CH₂⁷⁺ as an isosceles triangle with an apex of 90°: a two-sided bound from Temple's inequality, with the next level bounded by Sturmians

An electron moves around these fixed nuclei, with positions (x, y, z) in bohr:
  1: charge 6 at (−0.003, 0, 0)
  2: charge 1 at (0.28, 0.283, 0)
  3: charge 1 at (0.28, −0.283, 0)
E is the ground-state energy. In atomic units, without the constant repulsion between the nuclei, H = −∇²/2 + V, where V is the sum over the nuclei of −(charge)/(distance from the nucleus). Write Δ for ∇².
A variational calculation with many Gaussians gives E ≈ −22.952 (computed). It guides the search, but the proof does not rely on it. The task is to bound E from both sides, without a basis set. Proved bounds are rounded outwards at each step, and the window comes from the printed bounds.

Let E₁ be the next level among states that are even in y and z, as the lowest one is. On these states (H − E)(H − E₁) ≥ 0, as no level lies between. For a trial state with mean ⟨H⟩ < E₁ and variance σ² = ⟨H²⟩ − ⟨H⟩², that gives
  ⟨H⟩ − σ²/(E₁ − ⟨H⟩) ≤ E ≤ ⟨H⟩ (Temple's inequality).
E₁ may be replaced by a proved lower bound that is still above ⟨H⟩, but not by a variational estimate, which is too high. So first bound E₁ from below.

Let T = (k² − ∇²)/2. By the Birman–Schwinger principle, H has as many levels below −k²/2 as −kT⁻¹V has eigenvalues above k. For one nucleus of charge Z, that operator's eigenvalues are Z/n, and its eigenfunctions are the Sturmians of shell n, which are hydrogen-like orbitals that all have the exponent k. Keep the shells n ≤ N on each nucleus, and raise its other eigenvalues to Z/(N + 1). In the inner product ⟨f|T|g⟩, that gives
  −kT⁻¹V ≤ C + F,
where the number C is the sum of Z/(N + 1) over the nuclei, and F is the sum of Z(1/n − 1/(N + 1)) times the projection on each shell that is kept. F has finite rank, so its eigenvalues are those of a small matrix of the Sturmians' overlaps. These are polynomials times exponentials, such as (1 + kR) exp(−kR) for two 1s Sturmians a distance R apart. If C plus F's second largest eigenvalue on these states is at most k, then E₁ ≥ −k²/2. Each step tries one more shell on each group of nuclei, up to N = 3, and keeps the best if it gains enough. Here are the smallest such k, rounded up, as shells are added, where N is listed for the groups of nuclei {1} and {2, 3}:
  N | size of the matrix | C | k | F's two largest eigenvalues | −k²/2, rounded down
  1, 1 | 2 | 4.000 | 4.39 | 3.260, 0.385 | −9.7
  2, 1 | 4 | 3.000 | 4.29 | 4.270, 1.285 | −9.3
  1, 2 | 5 | 3.667 | 4.22 | 3.530, 0.545 | −9.0 (kept)
One more step, not shown, raises the bound by less than 5% of its distance from the computed E, so it is not kept. At k = 4.22, the condition was verified in interval arithmetic, which proves E₁ ≥ −9.

Terms that are alike share a coefficient, and are written as sums:
  Σ is over all the nuclei
  Σ_A is over nucleus 1
  Σ_B is over nuclei 2 and 3
  Σ_K is over the pairs (1, 2) and (1, 3), 0.40 apart
  Σ_L is over the pair (2, 3), 0.57 apart
Inside a sum, a is the electron's distance from the first nucleus and b from the second. So |∇a| = 1 and Δa = 2/a, and c = ∇a·∇b is the cosine of the angle between the directions to the two nuclei. Also r² = x² + y² + z².

Now take ψ = P, with P a combination of Slater-like functions, so that Hψ = VP − ΔP/2. The variance is the mean square of Hψ/ψ − ⟨H⟩, the deviation of the local energy. The tables of regions show where that is large, but do not steer the search. Each round scans a fixed list of functions, with exponents and constants sized from the variational calculation, skipping any that are nearly combinations of those in use. Of the candidates that do not raise ⟨H⟩ too far, it keeps the one that gives the least σ². The others shown are sampled afterwards, favouring a low σ² or ⟨H⟩ but leaving out near-ties with the one kept. These rounds are only computed, and the last state is then treated rigorously.

Using the computed E, draw an exponent at random near 0.9√(−2E), and round it. Start with equal orbitals on all the nuclei, P = Σ(exp(−6.3a)).
Then ⟨H⟩ ≈ −16.0 and σ² ≈ 510. Temple's correction is about 510/7.0 ≈ 73.

Round 1. The variance comes from these regions:
  region | probability | share of σ² | mean deviation there
  within 0.1 of nucleus 1 | 4% | 4% | −21
  within 0.1 of nucleus 2 or 3 | 7% | 80% | 50
  in between | 65% | 15% | −3
  over 0.3 from every nucleus | 24% | 1% | −5
Some of the candidates have these Laplacians:
  f = Σ_K((a + b) exp(−3.15a − 3.15b)), Δf = Σ_K((2/a − 6.3(a + b)/a + 2/b − 6.3(a + b)/b − 12.6(1 + c) + 19.845(1 + c)(a + b)) exp(−3.15a − 3.15b)).
  f = Σ_A(exp(−6.3a)), Δf = Σ_A((39.69 − 12.6/a) exp(−6.3a)).
  f = Σ_K(exp(−6.3a)/(0.2 + b)), Δf = Σ_K((−12.6/(a(0.2 + b)) + 39.69/(0.2 + b) − 2/(b(0.2 + b)²) + 12.6c/(0.2 + b)² + 2/(0.2 + b)³) exp(−6.3a)).
  f = Σ_K(a exp(−6.3b)), Δf = Σ_K((2/a − 12.6a/b + 39.69a − 12.6c) exp(−6.3b)).
  f = Σ_L(ab exp(−5a − 5b)), Δf = Σ_L((2a/b + 2b/a − 10a(2 + c) − 10b(2 + c) + 2c + 50ab(1 + c)) exp(−5a − 5b)).
  f = Σ_K(exp(−6.3a)/(0.5 + b)), Δf = Σ_K((−12.6/(a(0.5 + b)) + 39.69/(0.5 + b) − 2/(b(0.5 + b)²) + 12.6c/(0.5 + b)² + 2/(0.5 + b)³) exp(−6.3a)).
With the coefficients that minimize σ² for each of the 90 candidates, the results include:
  function | its coefficient | ⟨H⟩ | σ²
  Σ_K((a + b) exp(−3.15a − 3.15b)) | 16 | −17.92 | 124
  Σ_A(exp(−6.3a)) | 37 | −22.90 | 3.73
  Σ_K(exp(−6.3a)/(0.2 + b)) | −12 | −22.35 | 36.8
  Σ_K(a exp(−6.3b)) | −2.2 | −19.62 | 155
  Σ_L(ab exp(−5a − 5b)) | 160 | −17.05 | 108
  Σ_K(exp(−6.3a)/(0.5 + b)) | 36 | −22.76 | 11.1
Keep Σ_A(exp(−6.3a)). Rounded, P = Σ(exp(−6.3a)) + 40 Σ_A(exp(−6.3a)).
Then ⟨H⟩ ≈ −22.90 and σ² ≈ 3.7. Temple's correction is about 3.7/14 ≈ 0.26.

Round 2. The variance comes from these regions:
  region | probability | share of σ² | mean deviation there
  within 0.1 of nucleus 1 | 13% | 60% | 2.6
  within 0.1 of nucleus 2 or 3 | 1% | 4% | −0.4
  in between | 66% | 33% | −0.6
  over 0.3 from every nucleus | 20% | 3% | 0.2
Some of the candidates have these Laplacians:
  f = Σ_B(a² exp(−6.3a)), Δf = Σ_B((6 − 37.8a + 39.69a²) exp(−6.3a)).
  f = z² exp(−6.3√(0.1 + r²))/(0.1 + r²), Δf = (2/(0.1 + r²) − 44.1z²/((0.1 + r²)√(0.1 + r²)) − 14z²/(0.1 + r²)² + 39.69r²z²/(0.1 + r²)² + 31.5r²z²/((0.1 + r²)²√(0.1 + r²)) + 8r²z²/(0.1 + r²)³) exp(−6.3√(0.1 + r²)).
  f = Σ_K(exp(−5.04a − 1.26b)), Δf = Σ_K((−10.08/a − 2.52/b + 1.5876(17 + 8c)) exp(−5.04a − 1.26b)).
  f = Σ_K(exp(−3.15a − 6.3b)), Δf = Σ_K((−6.3/a − 12.6/b + 9.9225(5 + 4c)) exp(−3.15a − 6.3b)).
With the coefficients that minimize σ² for each of the 89 candidates, the results include:
  function | its coefficient | ⟨H⟩ | σ²
  Σ_B(a² exp(−6.3a)) | 6.9 | −22.8914 | 3.35
  z² exp(−6.3√(0.1 + r²))/(0.1 + r²) | no gain (meaning under about 1%)
  Σ_K(exp(−5.04a − 1.26b)) | 13 | −22.9442 | 0.210
  Σ_K(exp(−3.15a − 6.3b)) | −9.8 | −22.9068 | 2.75
Keep Σ_K(exp(−5.04a − 1.26b)). Rounded, P = Σ(exp(−6.3a)) + 50 Σ_A(exp(−6.3a)) + 13 Σ_K(exp(−5.04a − 1.26b)).
Then ⟨H⟩ ≈ −22.944 and σ² ≈ 0.21. Temple's correction is about 0.21/14 ≈ 0.015.
One more round finds a smaller σ², but it is below the search's preset floor on σ², so that state is not kept, and the search stops.

For the last state kept, integration with interval arithmetic on boxes, with separate bounds at the nuclei and far away, gives −22.9452 ≤ ⟨H⟩ ≤ −22.9427 and σ² ≤ 0.213. Temple's correction is at most 0.213/13.9 ≤ 0.0154, which proves −22.9606 ≤ E ≤ −22.9427, a window of 0.018.